Is there a complete gap above band 4 of a square lattice with plane group p4gm?

An atom in the infinite continuum has H = −∇² + V with

V = 2 (cos 2x + cos 2y) − 2 (sin 2x sin y − sin x sin 2y).

Lengths are in units of a/2π and energies of (2πħ/a)²/2m, for a square of side a. Reciprocal vectors G = (h, j) have integer entries, and |G|² = h² + j². Bound Δ = min E₅(k) − max E₄(k), over the whole Brillouin zone of the primitive cell.

Bounds are rounded outwards (lower ones down, upper ones up), and squared distances are rounded up. Percentages and bounds on Δ come from the printed numbers, unless marked “before rounding” or “by slope”.

Term by term V ≥ −(2×2 + 2×2) = −8, and subdividing the cell proves V ≥ v = −5.49. Treated as separate oscillators (uncertified), the wells give Δ ≈ 4.5.

well at (in units of π) | per primitive cell | V | curvatures κ | quanta √(2κ) | lowest level
(0.39, 0.61) | 4 | −5.48 | 10.1, 14.2 | 4.49, 5.33 | −0.57

Symmetry and time reversal leave 1/8 of the zone, a triangle with corners Γ = (0, 0), X = (1/2, 0) and M = (1/2, 1/2), where |k|² ≤ 1/2. Plane waves up to a cutoff give upper bounds. On the rest H(k) ≥ d(G) = (|G| − |k|max)² − 5.49. If every d exceeds 1.9, subtracting Σ V|G⟩⟨G|V/(d − 1.9) over them (Schur) gives a lower matrix, whose levels below 1.9 are lower bounds at every k. Where a coarse search puts the edges, the two matrices give:

G² up to | waves | least d | E₄ at Γ | E₅ at Γ
2 | 9 | (√4 − 0.707)² − 5.49 ≈ −3.8 | ≤ 0.01, no lower bound | ≤ 2.01, no lower bound
5 | 21 | (√8 − 0.707)² − 5.49 ≈ −1.0 | ≤ −0.64, no lower bound | ≤ 1.56, no lower bound
13 | 45 | (√16 − 0.707)² − 5.49 ≈ 5.4 | [−1.049, −1.018] | [1.237, 1.282]
29 | 97 | (√32 − 0.707)² − 5.49 ≈ 19.0 | [−1.02824, −1.02771] | [1.26843, 1.26854]

With 97 waves, the symmetry points and corners show that Δ ≤ 1.27 + 1.03 = 2.3:

k | levels for V = 0 | lower bands, roughly | E₄ | E₅
Γ | 0, 1 (×4) | −1.4, −1.2, −1.2 | [−1.03, −1.02] | [1.26, 1.27]
X | 1/4 (×2), 5/4 (×4) | −1.3, −1.3, −1.1 | [−1.12, −1.11] | [1.48, 1.50]
M | 1/2 (×4), 5/2 (×8) | −1.2, −1.2, −1.2 | [−1.23, −1.22] | [1.75, 1.76]

In between, use that H(k) − |k|² is affine in k. Cut the domain into six cells and freeze the four lowest states of each centre. Their top Ritz value is at least E₄ and convex in k, so the corners prove E₄ ≤ −1.01:

corners | top Ritz value there
Γ, (1/8, 0), (1/8, 1/8) | −1.01, −1.02, −1.02
(1/8, 0), (1/4, 0), (1/8, 1/8) | −1.02, −1.04, −1.02
(1/8, 1/8), (1/4, 0), (1/4, 1/4) | −1.03, −1.02, −1.05
(1/4, 0), X, (1/4, 1/4) | −1.03, −1.07, −1.03
(1/4, 1/4), X, (1/2, 1/4) | −1.04, −1.06, −1.13
(1/4, 1/4), (1/2, 1/4), M | −1.04, −1.13, −1.18

For E₅, cut the domain afresh, and in each cell add to the lower matrix a large multiple of the projector on the centre's four lowest states. That has rank four, so the least eigenvalue μ is still at most E₅. For any point c, μ − |k − c|² is concave in k, so its least value at the corners bounds the whole cell. With rounded entries this gives E₅ ≥ 1.26:

corners | μ there | c | squared distance to c | least difference
Γ, (1/8, 0), (1/16, 1/16) | 1.26, 1.28, 1.27 | Γ | 0, 0.02, 0.01 | 1.26
(1/16, 1/16), (1/8, 0), (1/8, 1/8) | 1.27, 1.28, 1.30 | (1/16, 1/16) | 0, 0.01, 0.01 | 1.27
(1/8, 0), (1/4, 0), (1/8, 1/8) | 1.28, 1.33, 1.30 | (1/8, 0) | 0, 0.02, 0.02 | 1.28
(1/8, 1/8), (1/4, 0), (1/4, 1/4) | 1.30, 1.32, 1.41 | (0.15, 0.1) | 0.01, 0.02, 0.04 | 1.29
(1/4, 0), X, (1/4, 1/4) | 1.33, 1.46, 1.40 | (1/4, 0) | 0, 0.07, 0.07 | 1.33
(1/4, 1/4), X, M | 1.41, 1.40, 1.69 | (0.38, 0.12) | 0.04, 0.03, 0.16 | 1.37

Conversely, E₄ ≥ −1.02824 at Γ and E₅ ≤ 1.26854 there too, so Δ ≤ 2.29678. The slack is the distance to that, as a share of its size. Now bisect the worst cell repeatedly, each half keeping its parent's bound if that is better. Here the corner values and distances aren't rounded. For comparison, the last column uses only that √(E + 5.49) has slope at most 1 in k, with at least as many cells.

cells | max E₄ ≤ | min E₅ ≥ | Δ ≥ | slack | time | Δ ≥, by slope
1 + 1 | −0.83 | 1.16 | 1.99 | 13% | 13 ms | −1.01
6 + 6 | −1.014 | 1.264 | 2.278 | 0.82% | 0.1 s | 0.83
24 + 24 | −1.02771 | 1.26843 | 2.29614 | 0.028% | 0.4 s | 1.65

So 2.29614 ≤ Δ ≤ 2.29678, and the gap is complete. Before rounding, the cutoff's uncertainty in the two levels behind the upper bound makes up nearly all of this interval. Discarding the cells whose bounds rule them out puts the minimum within 0.016 of Γ, up to symmetry. The oscillator estimate is about 2.0 times the gap.

The same proof at other depths gives:

V scaled by | max E₄ | min E₅ | Δ
0.25 | [1.06, 1.07] | [1.20, 1.21] | [0.13, 0.15]
0.5 | [0.49, 0.50] | [1.32, 1.33] | [0.82, 0.84]
0.75 | [−0.24, −0.23] | [1.34, 1.35] | [1.57, 1.59]
1 | [−1.02824, −1.02771] | [1.26843, 1.26854] | [2.29614, 2.29678]